Bounds on the lowest ²Σ⁺ and ⁴Π levels of BLiH⁶⁺ (line with spacings R and 3R/2, R = 0.8 bohr)

Three electrons move in the continuum around fixed nuclei: B, Li and H lie on a line in that order, with spacings R and 3R/2, where R = 0.8. In atomic units Ĥ = h₁ + h₂ + h₃ + 1/r₁₂ + 1/r₁₃ + 1/r₂₃, with h = −∇²/2 − 5/r_B − 3/r_Li − 1/r_H. Energies omit the nuclear repulsion, 15/0.8 + 3/1.2 + 5/2 = 23.75. The point group is C∞v, of whose rotations about the z axis only multiples of 45° are used to sort the states. In each of the sectors ²Σ⁺ (totally symmetric) and ⁴Π (transforming like x), the levels are E₀ ≤ E₁ ≤ …, with each multiplet counted once. Enclose E₀.

Bounds are rounded outwards (lower ones and ρ down, upper ones up). Percentage gaps come from the printed numbers.

The simplest bound unites the centres. With the hydrogen-like g_A = −∇²/2 − 9/r_A, h = (5/9)g_B + (1/3)g_Li + (1/9)g_H, so dropping the repulsion and filling each g's shells gives at least −91.125 for doublets (1s² 2s) and −60.75 for quartets (1s 2s 2p). The states of h below −2 are counted by the eigenvalues above 1 of its Birman–Schwinger kernel. Expanding that in 1950 Sturmians, with a bound on the rest, shows that eigenvalue number 30 is at most 0.978, so there are only 29: 9×σ + 6×π + 3×δ + φ. Gaussian orbitals |i⟩ approximate those, and 3×σ + 2×π more allow for correlation. Bounds on their residuals prove h ≥ Σ eᵢ|i⟩⟨i| − 2(1 − P), where P projects on all 36. These are the main ones used below, with their radius about the centre of charge, their mean inverse distance from each kind of centre (which shows where they sit) and their e:

orbital | √⟨r²⟩ | ⟨1/r_B⟩ | ⟨1/r_Li⟩ | ⟨1/r_H⟩ | e
1σ | 0.566 | 4.87 | 1.38 | 0.52 | −16.896
2σ | 0.580 | 1.61 | 3.25 | 0.79 | −10.725
1π | 0.915 | 1.41 | 1.19 | 0.56 | −6.743
3σ | 1.28 | 1.29 | 0.89 | 0.56 | −5.793
4σ | 1.3 | 1.03 | 1.10 | 1.26 | −5.222
2π | 1.3 | 0.92 | 0.96 | 0.68 | −4.312
1δ | 1.5 | 0.78 | 0.76 | 0.50 | −3.739
3π | 2.0 | 0.71 | 0.67 | 0.43 | −3.425
4π | 2.1 | 0.58 | 0.59 | 0.65 | −2.648
1φ | 2.3 | 0.49 | 0.49 | 0.40 | −2.318

Without repulsion a configuration has its bare energy, the sum of its e. Bazley's projection restores part of the repulsion: by Cauchy–Schwarz, 1/r₁₂ is at least the operator that is (Q r₁₂ Q)⁻¹ on a set Q of orbital pairs and 0 elsewhere. One use of it is to split Ĥ into pairs, as half the sum of hᵢ + hⱼ + 2/rᵢⱼ. Each term is then above −25.228 (³Σ⁺) as a triplet and −28.805 (¹Σ⁺) as a singlet. That gives (3/4)(−25.228 − 28.805) ≥ −40.525 for doublets, which have on average 3/2 pairs of each kind, and (3/2)(−25.228) ≥ −37.842 for quartets, whose three pairs are all triplets. With the three projected repulsions kept together, a state with an electron outside P is only known to lie above the other two electrons' bound plus that electron's −2. That is a ceiling on the bounds, at −31.195 − 2 = −33.195 for doublets and −26.407 − 2 = −28.407 for quartets. With all pairs in Q, the sectors with the lowest bounds are:

sector | lowest configuration | bare | configurations | E₀ ≥
²Σ⁺ | (1σ)² 2σ | −16.896 − 16.896 − 10.725 = −44.517 | 1703 | −39.360
²Π | (1σ)² 1π | −16.896 − 16.896 − 6.743 = −40.535 | 2562 | −35.622
²Δ | (1σ)² 1δ | −16.896 − 16.896 − 3.739 = −37.531 | 1925 | −33.571
²Φ | (1σ)² 1φ | −16.896 − 16.896 − 2.318 = −36.110 | 1323 | ceiling
⁴Π | 1σ 2σ 1π | −16.896 − 10.725 − 6.743 = −34.364 | 1190 | −30.980
⁴Σ⁺ | 1σ 2σ 3σ | −16.896 − 10.725 − 5.793 = −33.414 | 700 | −30.449
⁴Δ | 1σ 2σ 1δ | −16.896 − 10.725 − 3.739 = −31.360 | 883 | −28.798
⁴Σ⁻ | 1σ (1π)² | −16.896 − 6.743 − 6.743 = −30.382 | 624 | ceiling
⁴Φ | 1σ 2σ 1φ | −16.896 − 10.725 − 2.318 = −29.939 | 595 | ceiling

The next bare energies in ²Σ⁺ are (1σ)² 3σ at −39.585, (1σ)² 4σ at −39.014 and 1σ (2σ)² at −38.346. The next bare energies in ⁴Π are 1σ 2σ 2π at −31.933, 1σ 2σ 3π at −31.046 and 1σ 2σ 4π at −30.269. With Q limited to pairs of the lowest orbitals (36 s in all), the ceiling and the first two levels' bounds are:

orbitals | ²Σ⁺ ceiling | E₀ ≥ | E₁ ≥ | ⁴Π ceiling | E₀ ≥ | E₁ ≥
2 | −33.522 | −39.916 | −37.316 | −28.516 | −33.260 | −30.829
4 | −33.514 | −39.907 | −37.308 | −28.516 | −31.266 | −30.829
5 | −33.480 | −39.850 | −36.703 | −28.498 | −31.239 | −30.811
7 | −33.452 | −39.775 | −35.537 | −28.478 | −31.214 | −30.791
13 | −33.446 | −39.766 | −35.528 | −28.477 | −31.146 | −29.303
18 | −33.425 | −39.716 | −35.468 | −28.463 | −31.125 | −29.273
29 | −33.422 | −39.710 | −35.463 | −28.462 | −31.108 | −29.252
31 | −33.306 | −39.512 | −35.307 | −28.427 | −31.068 | −29.215
36 | −33.195 | −39.360 | −35.179 | −28.407 | −30.980 | −29.165

For a normalized ψ of K symmetrized correlated Gaussians, λ = ⟨Ĥ⟩ is an upper bound and r = (Ĥ − λ)ψ is the residual. If λ < ρ ≤ E₁, then (Ĥ − E₀)(Ĥ − ρ) ≥ 0, which gives Temple's E₀ ≥ λ − ‖r‖²/(ρ − λ). Even with half its kinetic energy, h is certified to stay above −32. So with T the electrons' kinetic energy and any s > 0, Ĥ + c ≥ (T + s)/2 for c = 96 + s/2. Dividing the product by Ĥ + c discounts the residual's short wavelengths, and gives the weighted bound E₀ ≥ λ − μ(ρ + c)/(ρ − λ) for a certified μ ≥ 2⟨r|(T + s)⁻¹|r⟩. Both norms are rounded up far enough to cover the rounding of λ.

²Σ⁺ has ρ = −35.18, s = 20 and c = 106:

K | λ | ‖r‖² | μ | Temple's bound | weighted bound | seconds
4 | −38.498 | 238 | 0.691 | −110.3 | −53.247 | 0.2
8 | −38.764 | 184 | 0.361 | −90.2 | −45.898 | 0.6
16 | −38.920 | 121 | 0.151 | −71.3 | −41.780 | 1.3
32 | −38.988 | 80.9 | 0.0474 | −60.3 | −39.870 | 3.5
64 | −39.008 | 40.2 | 0.0113 | −49.6 | −39.218 | 13
128 | −39.0128 | 18.7 | 0.00257 | −43.90 | −39.0603 | 43
256 | −39.01370 | 9.44 | 0.000469 | −41.48 | −39.02237 | 160

In the last row ρ − λ = 3.83370, so the weighted bound subtracts 0.000469·70.82/3.83370 ≤ 0.00867.

⁴Π has ρ = −29.165, s = 20 and c = 106 (its Gaussians also reach ⁴Φ, which Bazley's bound puts above −28.407):

K | λ | ‖r‖² | μ | Temple's bound | weighted bound | seconds
4 | −30.379 | 158 | 0.560 | −160.6 | −65.822 | 0.3
8 | −30.682 | 121 | 0.303 | −110.5 | −46.029 | 0.7
16 | −30.834 | 84.1 | 0.122 | −81.3 | −36.451 | 2.0
32 | −30.890 | 52.4 | 0.0392 | −61.3 | −32.637 | 5.8
64 | −30.906 | 29.8 | 0.0113 | −48.1 | −31.405 | 21
128 | −30.910 | 14.3 | 0.00282 | −39.11 | −31.035 | 67
256 | −30.9118 | 5.82 | 0.000783 | −34.25 | −30.9463 | 250

In the last row ρ − λ = 1.7468, so the weighted bound subtracts 0.000783·76.835/1.7468 ≤ 0.0345.

Here are the lower bounds together. In brackets is each one's gap to the best upper bound, relative to the ionization energy (the ion's ground energy, from a separate trial function, less this level's upper bound: −30.930 + 39.013 = 8.083 for ²Σ⁺) and the mean electron repulsion (3.283 for ⁴Π).

method | ²Σ⁺ | ⁴Π
united centres | −91.125 (645%) | −60.75 (909%)
bare | −44.517 (68%) | −34.364 (105%)
pairs | −40.525 (19%) | −37.842 (211%)
Bazley, 36 orbitals | −39.360 (4.3%) | −30.980 (2.1%)
Temple | −41.48 (31%) | −34.25 (102%)
weighted | −39.02237 (0.11%) | −30.9463 (1.1%)
E₀ ∈ | [−39.02237, −39.01370] | [−30.9463, −30.9118]

⁴Π − ²Σ⁺ is in [8.06740, 8.11057], and the first row whose bound on ⁴Π proves that order is "bare". Adding 23.75 for the centres puts ²Σ⁺ above −15.273, at least 11.199 above separated ground-state B³⁺ + Li²⁺ + H⁺ (at most −(5 − 5/16)² − 9/2 ≤ −26.472, by a screened 1s² trial function). Adding 23.75 for the centres puts ⁴Π above −7.197, at least 10.303 above separated ground-state B⁴⁺ + Li²⁺ + H (−25/2 − 9/2 − 1/2 = −17.5). The lowest doublet is ²Σ⁺, as the same methods give ²Π ≥ −35.622, ²Δ ≥ −33.571 and at least −33.195 in every other sector. The lowest quartet is ⁴Π, as the same methods give ⁴Σ⁺ ≥ −30.449, ⁴Δ ≥ −28.798 and at least −28.407 in every other sector. The last trial functions have these means, which are not bounds (Σ runs over the electrons or their pairs, and equivalent centres are averaged):

state | kinetic energy | r₁₂ | Σ1/rᵢⱼ | Σ1/r_B | Σ1/r_Li | Σ1/r_H
²Σ⁺ | 28.391 | 0.798 | 5.235 | 10.604 | 5.918 | 1.861
⁴Π | 22.501 | 1.07 | 3.283 | 7.583 | 5.634 | 1.880